Beyond T2 with three-electron density matrices: nitrous acid (HONO), (6e, 6o)

The model geometry is planar Cs, with these bond lengths in Å: N–O1 1.34; N–O2 1.18; O1–H 0.98. Angles: O2–N–O1 114°, H–O1–N 106°. Dihedral: H–O1–N–O2 0°. H is the Coulomb Hamiltonian of 6 electrons in the 6 natural orbitals of a ¹A′ CASSCF/STO-3G solution, with 9 inner orbitals (8 a′, 1 a″) kept full. This finite model is defined by its integrals in double precision, and its lower bounds say nothing about the continuum.

Orbitals (Cs labels; main atomic weights):
1 (a′): σ(N–O2); N 2p 46%, O2 2p 42%
2 (a′): σ(N–O1); O1 2p 47%, N 2p 38%
3 (a″): π(N–O2); O2 2p 57%, N 2p 41%
4 (a″): π*(N–O2); N 2p 52%, O2 2p 43%
5 (a′): σ*(N–O); N 2p 29%, O1 2p 27%, N 2s 22%
6 (a′): σ*(N–O); N 2p 52%, O2 2p 24%

The determinant Φ with occupations |222000⟩ lies at −201.9037 hartree. E is H's lowest singlet eigenvalue, in millihartree (mEh) from there, and −E will be called the correlation energy. How much of the gap that the two-electron conditions leave do the four three-electron conditions close, and which of them matter?

Energy bounds are rounded outwards (lower ones down, upper ones up). The gaps and percentages that follow come from the printed numbers.

⟨H⟩ is linear in the one- and two-electron density matrices (the moments), so its minimum under conditions that every state obeys is a lower bound, here certified in interval arithmetic. The minimizing moments are called the optimum. With annihilators a, occupations n = a†a and their total N, ⟨B†B⟩ ≥ 0 for any linear combination B of monomials aa (D), a†a† (Q) or a†a (G). For aaa (T1) or a†aa (T2), the three-electron terms cancel in ⟨B†B + BB†⟩ ≥ 0. The moments are spin-invariant, and obey the sum rules ⟨X(N − 6)⟩ = ⟨XS_z⟩ = 0 for X = 1 or a†a.

Full CI (95 ¹A′ functions) gives a state Ψ with the leading weights |222000⟩ 0.922, |220200⟩ 0.045, |121101⟩ 0.0055, |202020⟩ 0.0049, |121110⟩ 0.0045, |211101⟩ 0.0034. Ψ proves E ≤ −117.6281 and is numerically exact, so a lower bound's gap to that is its own slack. With two-electron moments alone:
conditions | E ≥ | gap | gap over −E | seconds
DQG | −123.72 | 6.0919 | 5.2% | 0.1
DQG+T1 | −119.488 | 1.8599 | 1.6% | 0.2
DQG+T1+T2 | −117.829 | 0.2009 | 0.17% | 0.9

T1 and T2 each ask only that a sum of two squares be positive. With three-electron moments as further unknowns, each square can be held positive alone: ⟨B†B⟩ ≥ 0 for B of type aaa (D3) and a†a†a† (Q3), which add up to T1, and a†aa (E3) and a†a†a (F3), which add up to T2. The sum rules, now also with X = a†a†aa, tie the 20 electron triples to the 15 pairs. The unknowns grow from 204 to 1,579, and the new conditions are matrices of these sizes, by spatial symmetry.
operators | a′ | a″
D3, Q3, spin 1/2 | 36 | 34
D3, Q3, spin 3/2 | 8 | 12
E3, F3, spin 1/2 | 112 | 104
E3, F3, spin 3/2 | 44 | 46

Each line below adds some of them to DQG+T1+T2. An eigenvalue is the least value of a condition's mean square over B with coefficients of norm 1, and the last column has those below −10⁻⁵ of the conditions left out, at the optimum found. That optimum is uncertified. Its three-electron moments do not enter ⟨H⟩ and need not be unique, so one violated inequality can sometimes be mended at no cost, even where the whole condition cannot.
added | E ≥ | gap over −E | share of the DQG+T1+T2 gap closed | seconds | eigenvalues
D3 and Q3 | −117.829 | 0.17% | 0% | 5.9 | E3 −0.0017, F3 −0.0018
E3 | −117.6424 | 0.012% | 93% | 8.6 | Q3 −0.00026, F3 −0.00038
F3 | −117.6488 | 0.018% | 90% | 7.8 | D3 −0.00044, E3 −0.00065
E3 and F3 | −117.6312 | 0.0026% | 98% | 7.2 | –
all four | −117.6311 | 0.0026% | 99% | 8.2 | –

With D3 and Q3, the optimum violates F3, for example on orbitals 1 [σ(N–O2)], 2 [σ(N–O1)], 3 [π(N–O2)], 4 [π*(N–O2)] and 5 [σ*(N–O)]. Take B₁ = a†₄↑a†₅↑a₃↓, B₂ = a†₁↑a†₄↑a₄↓ and B₃ = a†₂↑a†₄↑a₄↓.
rounded mean of | Ψ | optimum
B₁†B₁ = n₃↓(1−n₄↑)(1−n₅↑) = n₃↓ − n₃↓n₄↑ − n₃↓n₅↑ + n₃↓n₄↑n₅↑ | 0.92847 | 0.92849
B₂†B₂ = (1−n₁↑)(1−n₄↑)n₄↓ | 0.00328 | 0.00339
B₃†B₃ = (1−n₂↑)(1−n₄↑)n₄↓ | 0.00131 | 0.00123
B₁†B₂ = −(1−n₄↑)a†₁↑a†₃↓a₅↑a₄↓ | −0.03761 | −0.03788
B₁†B₃ = −(1−n₄↑)a†₂↑a†₃↓a₅↑a₄↓ | 0.00967 | 0.00969
B₂†B₃ = −(1−n₄↑)n₄↓a†₂↑a₁↑ | −0.00176 | −0.00193
For B = B₁ + 27B₂ + 34B₃, the last column gives ⟨B†B⟩ = 0.92849 + 729×0.00339 + 1156×0.00123 − 54×0.03788 + 68×0.00969 − 1836×0.00193 = −0.10840, against 0.22921 in Ψ. T2 lets this pass, because the optimum's ⟨BB†⟩ is about 13, which makes up for it. Imposing this 3×3 block alone gains next to nothing.

The optima can be compared with Ψ. In this selection, n with no arrow counts both spins, and S is an orbital's spin.
rounded mean of | Ψ | all four | DQG+T1+T2 | DQG
n₁ | 1.977 | 1.977 | 1.977 | 1.973
n₂ | 1.971 | 1.971 | 1.971 | 1.970
n₃ | 1.893 | 1.893 | 1.893 | 1.886
n₄ | 0.107 | 0.107 | 0.107 | 0.115
n₅ | 0.029 | 0.029 | 0.030 | 0.030
n₆ | 0.022 | 0.022 | 0.023 | 0.026
a†₄↑a†₄↓a₃↓a₃↑ | −0.207 | −0.207 | −0.207 | −0.215
a†₅↑a†₅↓a₂↓a₂↑ | −0.072 | −0.072 | −0.072 | −0.076
a†₅↑a†₅↓a₁↓a₁↑ | −0.045 | −0.045 | −0.045 | −0.059
S₃·S₄ | −0.009 | −0.009 | −0.009 | −0.007
S₅·S₆ | −0.005 | −0.005 | −0.005 | −0.003

So −117.6311 ≤ E ≤ −117.6281. The three-electron conditions divide the gap by about 0.2009/0.0030 = 67, for 9.1 times the run time.